C–D stretches of 2-methyl-1,3,4-oxadiazole, deuterated, with 2 quanta

In 2-methyl-1,3,4-oxadiazole (SMILES Cc1nnco1), take 3 C–D bonds that share their C atom (with D in place of H), namely those of the CD₃ group, and no other motion. With Δrᵢ a bond's extension and Morse parameters a = (1.91, 1.93, 1.93) Å⁻¹, let xᵢ = aᵢΔrᵢ ∈ ℝ, pᵢ = −i∂/∂xᵢ and yᵢ = 1 − exp(−xᵢ). Masses, angles and B3LYP/def2-SVP force constants, rounded, give in cm⁻¹

H = 35.7p₁² + 36.4(p₂² + p₃²) − 3.41(p₁p₂ + p₁p₃) − 3.19p₂p₃ + 37800y₁² + 35800(y₂² + y₃²) + 180(y₁y₂ + y₁y₃) + 420y₂y₃.

With eigenvalues E₀ ≤ E₁ ≤ … counted by multiplicity, enclose the cluster E₄ to E₉, in which the bonds share 2 quanta. All claims are about this model, not about experiment.

Bounds, including derived ones and the highest Ritz value, are rounded outwards (lower ones down, upper ones up), and the fraction paid for each cross term is rounded up. Percentages come from the printed numbers.

Uncoupled, the Morse levels are 2323.325(v + ½) − 35.7(v + ½)² for bond 1 and 2283.086(v + ½) − 36.4(v + ½)² for bonds 2, 3. In products of those states the cluster's diagonal energies are 7850.6 for |200⟩; 7880.7 for |110⟩, |101⟩; 7766.2 for |020⟩, |002⟩; 7839.4 for |011⟩. Moving one quantum gives elements such as ⟨200|H|110⟩ = −67.9, ⟨110|H|101⟩ = −41.3, ⟨110|H|011⟩ = −49.2 and ⟨020|H|011⟩ = −56.9; for harmonic bonds 1 and 2 with a single quantum it would be −1.705·31.94 + 90/31.94 = −51.6, where 31.94 is the geometric mean of √(37800/35.7) and √(35800/36.4). The eigenvalues of this block are the usual local-mode estimate, and are not bounds.

To count levels, pay for each cross term out of its two squares (2|ab| ≤ a² + b²). That leaves (0.904, 0.908, 0.908) of the pᵢ² terms and (0.994, 0.991, 0.991) of the yᵢ² terms, so H is at least a sum of Morse oscillators with levels 2202.355(v + ½) − 32.2728(v + ½)² for bond 1 and 2165.718(v + ½) − 33.0512(v + ½)² for bonds 2, 3. It gives E₄ ≥ 7375.4, which is 266 too low. But it has just 10 states with at most 2 quanta, and the lowest of the others, |003⟩, proves E₁₀ ≥ 9342.8.

That is 1379 above the highest Ritz value in those 10 products, 7963.71, so Temple's inequality, with that Ritz vector's variance, gives E₉ ≥ 7951.80. For the other levels it would divide by spacings inside the cluster. Lehmann's method needs only the outer gap: if (H − λ)(H − 9342.8) is negative on a j-dimensional space, then E_(10−j) > λ. The table gives the distance between Lehmann's and Ritz's bounds before rounding (but with their floating-point margins), for three levels and for the widest in the cluster, which is also given relative to the cluster's spread of 318.

quanta in the basis | functions | E₀ | E₄ | E₉ | widest | widest/spread | time
≤ 2 | 10 | 0.10 | 23 | 12 | 23 | 7.2% | 50 ms
≤ 4 | 35 | 0.00078 | 2.5 | 0.95 | 2.5 | 0.79% | 70 ms
≤ 6 | 84 | 8.5×10⁻⁶ | 0.024 | 0.014 | 0.024 | 0.0075% | 100 ms
≤ 8 | 165 | 3.5×10⁻⁷ | 0.00043 | 0.00025 | 0.00043 | 0.00014% | 500 ms

The best enclosures are 3415.68383 ≤ E₀ ≤ 3415.68384 and the following. The last column is the Ritz state's weight on products with all quanta in one bond, uncertified.

level | enclosure | block's eigenvalue | which is | weight
E₄ | [7641.44528, 7641.44572] | 7649.33 | too high | 0.48
E₅ | [7736.32304, 7736.32338] | 7741.92 | too high | 0.87
E₆ | [7787.59785, 7787.59819] | 7793.40 | too high | 0.76
E₇ | [7884.72099, 7884.72128] | 7888.25 | too high | 0.37
E₈ | [7943.92512, 7943.92536] | 7947.52 | too high | 0.13
E₉ | [7959.93586, 7959.93612] | 7963.37 | too high | 0.38

The same calculation encloses the lower clusters. The lowest 3 levels of a cluster span [164.26, 164.27] with 1 quantum and [146.15, 146.16] with 2. So for these C–D bonds the span provably shrinks from 1 to 2 quanta.

Gaps and ratios use the printed bounds unless stated. Intermediate decimals and uncertified values are each rounded from full precision.